Lowest level of an octomino with free and repulsive walls

· · A · ·
B C D E F
G · H · ·

In the union of these 8 unit squares, a particle has the energy ∫|∇ψ|² + ∮αψ², so that ∂ψ/∂n + αψ = 0 on the boundary. Here α = 1 along the top of BC; and α = 0 (free, or Neumann) on every other wall. Bound the lowest eigenvalue λ, in the continuum. Which shared edges matter most to the lower bound?

Bounds are rounded outwards (lower ones down, upper ones up). Gaps and losses come from the printed bounds.

A constant ψ gives λ ≤ (1×2)/8 = 1/4. Along a straight run of squares, the energy per unit probability is at least the lowest level of an interval with the same length and end coefficients.

direction | runs | length | α at the ends | level ≥
along x | A, G, H | 1 | 0, 0 | 0
along x | BCDEF | 5 | 0, 0 | 0
along y | ADH | 3 | 0, 0 | 0
along y | BG | 2 | 0, 1 | 0.2899
along y | C | 1 | 0, 1 | 0.7401
along y | E, F | 1 | 0, 0 | 0

No square's two runs are cheaper than A's, so slicing gives only λ ≥ 0.

From above, try a piecewise bilinear ψ with these corner values:

 ·  · 14 13  ·  ·
 4  4 10 15 18 19
 6  7 12 15 18 19
 7  7 15 14  ·  ·

Summed over A to H, ∫|∇ψ|² = (66 + 40 + 220 + 106 + 54 + 6 + 4 + 28)/6 = 262/3 and ∫ψ² = (6108 + 1012 + 2560 + 6136 + 9828 + 12324 + 1642 + 7066)/36 = 11669/9. The integral of ψ² is 68 where α = 1. So λ ≤ 1398/11669 ≤ 0.1199.

Hersch's method gives each shared edge its own number p, and adds p∫ψ² over that edge to the energy on one side and −p∫ψ² on the other, which changes nothing in total. Each square then separates into intervals with these Robin coefficients at their ends (α at walls), and λ is at least the lowest square's level. The table gives each interval's two coefficients and its ground state, with rounded constants and coordinates measured within the square, and adds up the exact levels, each rounded down.

square | x ends: ground state | y ends: ground state | level ≥
A | (0, 0): 1 | (0.098, 0): cos(0.308(1−y)) | 0.0948
B | (0, −0.443): cosh(0.719x) | (−0.098, 1): cos(0.782y + 0.12) | −0.5169 + 0.6120 = 0.0951
C | (0.443, −0.715): cosh(0.803x + 0.62) | (0, 1): cos(0.860y) | −0.6449 + 0.7401 = 0.0952
D | (0.715, −0.217): cos(0.541x − 0.92) | (−0.098, −0.098): cosh(0.446y − 0.22) | 0.2931 − 0.1993 = 0.0938
E | (0.217, −0.098): cos(0.307x − 0.62) | (0, 0): 1 | 0.0939
F | (0.098, 0): cos(0.308(1−x)) | (0, 0): 1 | 0.0948
G | (0, 0): 1 | (0, 0.098): cos(0.308y) | 0.0948
H | (0, 0): 1 | (0, 0.098): cos(0.308y) | 0.0948

Hence λ ≥ 0.0938, set by D. Subdividing tightens this. Each row below uses the optimal p on its grid for the lower bound, and Rayleigh–Ritz with piecewise biquadratic functions for the upper one. Graded parts grow as 1:3:5:… from both ends.

parts per side | numbers p | functions | lower | upper | gap/upper | time
1 | 7 | 51 | 0.0945 | 0.1079 | 12% | 10 ms
2 equal | 46 | 165 | 0.1006 | 0.1063 | 5.4% | 20 ms
4 graded | 220 | 585 | 0.1038 | 0.1054 | 1.5% | 30 ms
8 graded | 952 | 2193 | 0.10483 | 0.10525 | 0.40% | 0.1 s
16 graded | 3952 | 8481 | 0.10511 | 0.10522 | 0.10% | 0.5 s

The undivided squares give 0.0945 with optimal p. Here one edge at a time is held at p = 0, a plain Neumann cut, and the others are re-optimized.

edge | size of its best p | λ ≥ | loss
A–D or B–G or D–H or E–F | 0.10 | 0 | 0.0945
C–D | 0.72 | 0 | 0.0945
D–E | 0.22 | 0 | 0.0945
B–C | 0.44 | 0.0787 | 0.0158